A Landau-level droplet of ten spin-polarized fermions at L = 66 with inverse-square repulsion: bounds from smaller clusters

Ten spin-polarized fermions in the plane are restricted to one Landau level, with orbitals of angular momentum 0, 1, 2, … and total angular momentum L = 66, which leaves 653 states. A pair of relative angular momentum m (odd) has the energy V_m = 1/m, which is 1/r² in the lowest level, scaled. Bound the least interaction energy E.

Bounds are rounded outwards (lower ones down, upper ones up), the certificate's constant down, and the first term of each S(x) up. Gaps come from the printed numbers.

The energy is Σ V_m n_m, where n_m ≥ 0 is the mean number of pairs with that m, so conditions on the n_m bound it from below. The m of the 45 pairs sum to 10/2 times the part of L that isn't in the centre of mass, so Σ m n_m ≤ 10·66/2 = 330, a mean m ≤ 22/3. The optimum, on the convex hull of V_m, is n₇ = 37.5 and n₉ = 7.5, with V₇ = 1/7 and V₉ = 1/9, so E ≥ 37.5·(1/7) + 7.5·(1/9) → 6.19.

The guiding-centre structure factor at wave number √x is a mean square. Averaged over directions, that says S(x) = 5 exp(x/2) + Σ n_m L_m(x) ≥ 0, with Laguerre's L_m. With the first term rounded up, that optimum has S(0.5) ≈ 6.43 + 37.5·(−0.518) + 7.5·(−0.453) ≈ −16.4. Imposing it at 19 points up to x = 5 gives 11.63, at n₁ ≈ 2.96, n₃ ≈ 20.07, n₉ ≈ 10.35, n₁₁ ≈ 5.89 and n₁₉ ≈ 5.73 (rounded afterwards). The rounded certificate is V_m ≥ 0.7627 − 0.0469 m + 0.498 L_m(0.5) + 0.313 L_m(0.6) + 0.18 L_m(1.5) for m = 1, 3, …, 65, so E ≥ 45·0.7627 − 0.0469·330 − 0.498·6.43 − 0.313·6.75 − 0.18·10.59 ≥ 11.62. The unrounded certificate, which isn't printed, proves the stronger 11.63.

Clusters give another bound. Let e_k(M) be the least energy of k particles with angular momentum M. Any k of the ten have the same energy per pair as the whole, and a mean internal M ≤ 66(k − 1)/9, so the lower convex hull of e_k over all M ≤ 66 bounds that energy. Only M near the mean are listed, but the hull also takes in the others, bounded by diagonalization or by the hull for k − 1.
k = 3, mean M ≤ 44/3: for M = 10 to 19, e₃ ≥ 0.7543, 0.7236, 0.55, 0.55, 0.5452, 0.4305, 0.4305, 0.4269, 0.3541, 0.3541. The hull rests on M = 12 and 15, so E ≥ (45/3)·[(1/9)·0.55 + (8/9)·0.4305] ≥ 6.65.
k = 4, mean M ≤ 22: for M = 17 to 27, e₄ ≥ 1.7541, 1.2795, 1.2795, 1.2419, 1.1829, 1.026, 1.026, 1.0003, 0.9858, 0.8515, 0.8515. The hull rests on M = 22, so E ≥ (45/6)·1.026 ≥ 7.69.
k = 5, mean M ≤ 88/3: for M = 25 to 34, e₅ ≥ 2.4497, 2.4497, 2.3918, 2.3442, 2.2767, 1.886, 1.886, 1.8474, 1.793, 1.7016. The hull rests on M = 25 and 30, so E ≥ (45/10)·[(2/15)·2.4497 + (13/15)·1.886] ≥ 8.82.

From above, the best single configuration, in the orbitals 0, 1, 2, 6, 7, 8, 9, 10, 11, 12, has n₁, n₃, …, n₁₅ ≈ 8.16, 8.43, 6.52, 5.64, 4.06, 2.81, 2.26, 2.27 and, from all its unrounded n_m, E ≤ 14.38. Diagonalization gives 7.03, 9.36, 7.14, 5.32, 3.95, 3.03, 2.39, 2.08 and E ≤ 13.63.
bound | largest matrix | E ≥ | gap/13.63 | time
pairs | 1 | 6.19 | 55% | –
pairs and S(x) | 1 | 11.63 | 15% | 80 ms
k = 3 | 30 | 6.65 | 51% | 10 ms
k = 4 | 169 | 7.69 | 44% | 40 ms
k = 5 | 1115 | 8.82 | 35% | 1 s

For L = 63 to 68, the best of these methods, rerun at each L (reaching k = 5, 5, 5, 5, 5 and 4, with clusters capped at 1,600 states), put E in [12.34, 14.49], [12.10, 14.36], [11.87, 14.03], [11.63, 13.63], [11.41, 13.58], [11.20, 13.31].